Sharing the kinetic energy among the terms of the potential −4/r + 10r² + r⁶

In the continuum in three dimensions, H = −∇² + V(r) (ħ = 1, mass ½), with V(r) = −4/r + 10r² + r⁶. Bound the lowest level E for ℓ = 0, ℓ = 4 and ℓ = 6 by splitting H into three one-term problems. Errors, in brackets, are relative to the kinetic energy.

Bounds are rounded outwards (lower ones down, upper ones up), and the scaled levels ε are rounded down. Errors come from the printed numbers.

Give each term a share x of T = −∇². The lowest level of a sum is at least the sum of the lowest levels, which by scaling are 16ε/x for −4/r, √10 √x ε for 10r² and x^(3/4) ε for r⁶. Each ε is the level for coefficients of unit size. It depends on λ, where the centrifugal term is (λ² − ¼)/r². For −1/r, ε = −1/(1 + 2λ)². For r², ε = 2 + 2λ. Validated node counts bound ε from below in the other cases. The best shares make ⟨T⟩ equal in the pieces' own ground states. Next, λ²/r² can have its own shares y, so that a piece's kinetic part is proportional to x(−d²/dr² − 1/(4r²)) + yλ²/r², and its own λ is λ√(y/x). The best y make the pieces agree on ⟨1/r²⟩ too. Moments are uncertified, as is a piece's slack, which is its energy in the true state minus its lowest level. Errors are measured from the middle of the true level's interval.

For ℓ = 0, λ = 0.5, and the true level has 0.00003 < E < 0.0001, ⟨T⟩ ≈ 8.88 and ⟨1/r²⟩ ≈ 15.4. With ε = −0.25, 3 and 4.33859, equal shares give −12.000 + 5.477 + 1.903, or E ≥ −4.62 (52%), and ⟨T⟩ ≈ 36.0, 8.22 and 4.28. Shares 0.68, 0.3 and 0.02 give −5.882 + 5.196 + 0.231, or E ≥ −0.46 (5.2%), with ⟨T⟩ ≈ 8.65, 8.66 and 8.65, and ⟨1/r²⟩ ≈ 17.3, 11.5 and 9.83. With both kinds of share:
term | x | y | own λ | ε | level | ⟨1/r²⟩ | share of slack
−4/r | 0.542 | 0.82958 | 0.61859 | −0.199803 | −5.898 | 15.7 | 52%
10r² | 0.42 | 0.161 | 0.30957 | 2.61913 | 5.368 | 15.8 | 33%
r⁶ | 0.038 | 0.00942 | 0.24895 | 3.4397 | 0.296 | 15.7 | 15%
This sums to E ≥ −0.24 (2.7%), so y removes 48% of the error. The radial function exp(−½(r/b)²) has ⟨H⟩ ≈ 1.5/b² − 4.51352/b + 15b² + 13.125b⁶. At b = 0.426 that is 8.266 − 10.595 + 2.722 + 0.078, so E ≤ 0.48 (5.4%). The radial function exp(−½(r/b)^1.4) has ⟨H⟩ ≈ 0.716131/b² − 3.31531/b + 33.6631b² + 237.017b⁶. At b = 0.283 that is 8.9417 − 11.7149 + 2.6960 + 0.1218, so E ≤ 0.045 (0.51%).

For ℓ = 4, λ = 4.5, and the true level has 35.9139 < E < 35.9140, ⟨T⟩ ≈ 23.9 and ⟨1/r²⟩ ≈ 0.947. With ε = −0.01, 11 and 25.0415, equal shares give −0.48 + 20.08 + 10.99, or E ≥ 30.5 (23%), and ⟨T⟩ ≈ 1.44, 30.1 and 24.7. Shares 0.0819, 0.5321 and 0.386 give −1.954 + 25.374 + 12.263, or E ≥ 35.68 (0.98%), with ⟨T⟩ ≈ 23.9, 23.8 and 23.8, and ⟨1/r²⟩ ≈ 1.06, 0.963 and 0.904. With both kinds of share:
term | x | y | own λ | ε | level | ⟨1/r²⟩
−4/r | 0.019 | 0.0943 | 10.025 | −0.00225675 | −1.9004 | 0.948
10r² | 0.45 | 0.5497 | 4.9736 | 11.9471 | 25.3436 | 0.948
r⁶ | 0.531 | 0.356 | 3.6846 | 19.9932 | 12.4366 | 0.948
This sums to E ≥ 35.879 (0.15%), so y removes 85% of the error. The radial function r⁴ exp(−½(r/b)^2.3) has ⟨H⟩ ≈ 7.8726477/b² − 2.17199/b + 38.5478b² + 87.1521b⁶. At b = 0.574 that is 23.8944 − 3.7840 + 12.7006 + 3.1171, so E ≤ 35.929 (0.063%).

For ℓ = 6, λ = 6.5, and the true level has 53.5337 < E < 53.5338, ⟨T⟩ ≈ 35.0 and ⟨1/r²⟩ ≈ 0.701. With ε = −1/196, 15 and 38.8958, equal shares give −0.24 + 27.39 + 17.06, or E ≥ 44.2 (27%), and ⟨T⟩ ≈ 0.735, 41.1 and 38.4. Shares 0.0484, 0.462 and 0.4896 give −1.687 + 32.241 + 22.766, or E ≥ 53.32 (0.61%), with ⟨T⟩ ≈ 34.8, 34.9 and 34.9, and ⟨1/r²⟩ ≈ 0.766, 0.716 and 0.682. With both kinds of share:
term | x | y | own λ | ε | level | ⟨1/r²⟩
−4/r | 0.0099 | 0.0538 | 15.153 | −0.0010204 | −1.6491 | 0.702
10r² | 0.35 | 0.4812 | 7.6215 | 17.243 | 32.2587 | 0.701
r⁶ | 0.6401 | 0.465 | 5.5401 | 31.9975 | 22.8982 | 0.702
This sums to E ≥ 53.507 (0.076%), so y removes 87% of the error. The radial function r⁶ exp(−½(r/b)^2.4) has ⟨H⟩ ≈ 12.39968/b² − 1.95888/b + 45.5508b² + 128.194b⁶. At b = 0.596 that is 34.9074 − 3.2867 + 16.1804 + 5.7457, so E ≤ 53.547 (0.038%).